Checking a proposed bound for the Majorana–Hubbard model on a tree of eight sites

The γᵢ are Hermitian, with γᵢγⱼ + γⱼγᵢ = 2δᵢⱼ, and act on 16 states, of both fermion parities. A string is a Hermitian product such as iγ₁γ₂, and squares to 1. A bound on the lowest eigenvalue E₀ is claimed by adding the numbered lines. Is the proof sound, and is the claim true?
  (a) H = 2iγ₁γ₂ + 2iγ₂γ₃ + 2iγ₂γ₄ + 2iγ₄γ₅ + 2iγ₄γ₆ + 2iγ₆γ₇ + 2iγ₇γ₈ + 3γ₁γ₂γ₄γ₆ + 3γ₄γ₅γ₆γ₇ + 3γ₄γ₆γ₇γ₈
    (1) 2iγ₁γ₂ ≥ −2
    (2) 2iγ₂γ₃ + 3γ₁γ₂γ₄γ₆ ≥ −√13, as these anticommute
    (3) 2iγ₂γ₄ + 3γ₄γ₅γ₆γ₇ + 3γ₄γ₆γ₇γ₈ ≥ −√22, as these anticommute
    (4) 2iγ₄γ₅ + 2iγ₄γ₆ ≥ −2√2, as these anticommute
    (5) 2iγ₆γ₇ + 2iγ₇γ₈ ≥ −2√2, as these anticommute
    Claim: E₀ ≥ −2 − 4√2 − √13 − √22
  (b) H = iγ₁γ₂ + iγ₂γ₃ + 2iγ₂γ₄ + iγ₄γ₅ + 2iγ₄γ₆ + 3iγ₆γ₇ + iγ₇γ₈ − γ₄γ₅γ₆γ₇
    (1) iγ₄γ₅ + 3iγ₆γ₇ − γ₄γ₅γ₆γ₇ ≥ −3, as the strings commute, and their product keeps the three terms from all being negative
    (2) iγ₂γ₃ ≥ −1
    (3) iγ₁γ₂ + 2iγ₂γ₄ + 2iγ₄γ₆ ≥ −3, as these anticommute
    (4) iγ₇γ₈ ≥ −1
    Claim: E₀ ≥ −8

Proved bounds are rounded outwards (lower ones down, upper ones up). Percentages come from the rounded numbers as printed.

(a) Line by line:
(1) (2iγ₁γ₂)² = 4, so the minimum is −2.
(2) (2iγ₂γ₃ + 3γ₁γ₂γ₄γ₆)² = 13, so the minimum is −√13.
(3) (2iγ₂γ₄ + 3γ₄γ₅γ₆γ₇ + 3γ₄γ₆γ₇γ₈)² = 22, so the minimum is −√22.
(4) (2iγ₄γ₅ + 2iγ₄γ₆)² = 8, so the minimum is −2√2.
(5) (2iγ₆γ₇ + 2iγ₇γ₈)² = 8, so the minimum is −2√2.
The left sides add up to H. So the proof is sound, and E₀ ≥ −2 − 4√2 − √13 − √22 ≥ −15.9529.

For an upper bound, start from the uniform mixture with iγ₁γ₂ = iγ₄γ₆ = −1, iγ₅γ₇ = 1. With c = cos θ and s = sin θ, U = exp(iθG/2) has U†PU = cP + i·sPG if P anticommutes with G. Apply U in turn for
  G = iγ₅γ₈, c₁ = 3/5, s₁ = 4/5
  G = γ₁γ₂γ₄γ₇, c₂ = 15/17, s₂ = −8/17
  G = iγ₁γ₃, c₃ = 12/13, s₃ = −5/13
  G = iγ₁γ₄, c₄ = 40/41, s₄ = −9/41
Only products of the fixed strings have nonzero means in the starting state, so ⟨iγ₁γ₂⟩ = −c₃c₄ = −480/533, ⟨iγ₂γ₃⟩ = s₃ = −5/13, ⟨iγ₂γ₄⟩ = c₃s₄ = −108/533, ⟨iγ₄γ₅⟩ = c₁s₂c₄ = −192/697, ⟨iγ₄γ₆⟩ = −c₂c₄ = −600/697, ⟨iγ₆γ₇⟩ = s₂ = −8/17, ⟨iγ₇γ₈⟩ = −s₁c₂ = −12/17, ⟨γ₁γ₂γ₄γ₆⟩ = −c₂c₃ = −180/221, ⟨γ₄γ₅γ₆γ₇⟩ = −c₁c₄ = −24/41, ⟨γ₄γ₆γ₇γ₈⟩ = −s₁c₄ = −32/41. This gives ⟨H⟩ = 2·(−480/533) + 2·(−5/13) + 2·(−108/533) + 2·(−192/697) + 2·(−600/697) + 2·(−8/17) + 2·(−12/17) + 3·(−180/221) + 3·(−24/41) + 3·(−32/41) ≤ −14.1421.

Hence −15.9529 ≤ E₀ ≤ −14.1421, a gap of 13% of the trial energy's depth below the spectrum's mean (at 0). Numerically (uncertified) E₀ ≈ −14.4654, so the lower bound has 82% of the slack.

(b) Line by line:
(1) (iγ₄γ₅)(iγ₆γ₇) = −γ₄γ₅γ₆γ₇, so when the first two terms are negative the third is positive. The cheapest term to give up leaves −3.
(2) (iγ₂γ₃)² = 1, so the minimum is −1.
(3) iγ₁γ₂ and iγ₄γ₆ commute, and leave the cross term 2(iγ₁γ₂)(2iγ₄γ₆) = −4γ₁γ₂γ₄γ₆. The square is 9 − 4γ₁γ₂γ₄γ₆, so the minimum is −√13, not −3.
(4) (iγ₇γ₈)² = 1, so the minimum is −1.
The left sides add up to H. With line (3) corrected, the argument proves only E₀ ≥ −3 − 1 − √13 − 1 = −5 − √13 ≥ −8.6056, against the claimed −8.

For an upper bound, start from the uniform mixture with iγ₂γ₃ = iγ₆γ₇ = −1, iγ₄γ₅ = 1. Apply U in turn for
  G = iγ₃γ₄, c₁ = 3/5, s₁ = 4/5
  G = iγ₄γ₇, c₂ = 15/17, s₂ = 8/17
  G = iγ₁γ₃, c₃ = 21/29, s₃ = 20/29
  G = iγ₆γ₈, c₄ = 40/41, s₄ = −9/41
Then ⟨iγ₁γ₂⟩ = −c₁s₃ = −12/29, ⟨iγ₂γ₃⟩ = −c₁c₃ = −63/145, ⟨iγ₂γ₄⟩ = −s₁c₂ = −12/17, ⟨iγ₄γ₅⟩ = c₁c₂ = 9/17, ⟨iγ₄γ₆⟩ = −s₂c₄ = −320/697, ⟨iγ₆γ₇⟩ = −c₂c₄ = −600/697, ⟨iγ₇γ₈⟩ = c₂s₄ = −135/697, ⟨γ₄γ₅γ₆γ₇⟩ = c₁c₄ = 24/41. This gives ⟨H⟩ = −12/29 − 63/145 + 2·(−12/17) + 9/17 + 2·(−320/697) + 3·(−600/697) − 135/697 − 24/41 ≤ −6.0103. That does not contradict the claim.

On any set of mutually anticommuting strings P, Σ⟨P⟩² ≤ 1, because the operator Σ⟨P⟩P has the mean Σ⟨P⟩² and squares to that same number. These inequalities can be added with weights. The weighted sets
  3 × {iγ₁γ₂, iγ₂γ₃, iγ₂γ₄}
  3 × {iγ₂γ₄, iγ₄γ₅, iγ₄γ₆}
  4 × {iγ₄γ₆, iγ₆γ₇}
  1 × {iγ₂γ₄, γ₄γ₅γ₆γ₇}
  2 × {iγ₆γ₇, iγ₇γ₈}
  1 × {iγ₇γ₈, γ₄γ₅γ₆γ₇}
add up to 3⟨iγ₁γ₂⟩² + 3⟨iγ₂γ₃⟩² + 7⟨iγ₂γ₄⟩² + 3⟨iγ₄γ₅⟩² + 7⟨iγ₄γ₆⟩² + 6⟨iγ₆γ₇⟩² + 3⟨iγ₇γ₈⟩² + 2⟨γ₄γ₅γ₆γ₇⟩² ≤ 14. By Cauchy–Schwarz, with each squared coupling divided by its coefficient in that sum,
  ⟨H⟩² ≤ 14·(1/3 + 1/3 + 4/7 + 1/3 + 4/7 + 9/6 + 1/3 + 1/2) = 188/3,
so E₀ ≥ −7.9163. The claim is true, though its proof was not sound.

Hence −7.9163 ≤ E₀ ≤ −6.0103, a gap of 32% of the trial energy's depth below the spectrum's mean (at 0). Numerically E₀ ≈ −6.4536, so the lower bound has 77% of the slack.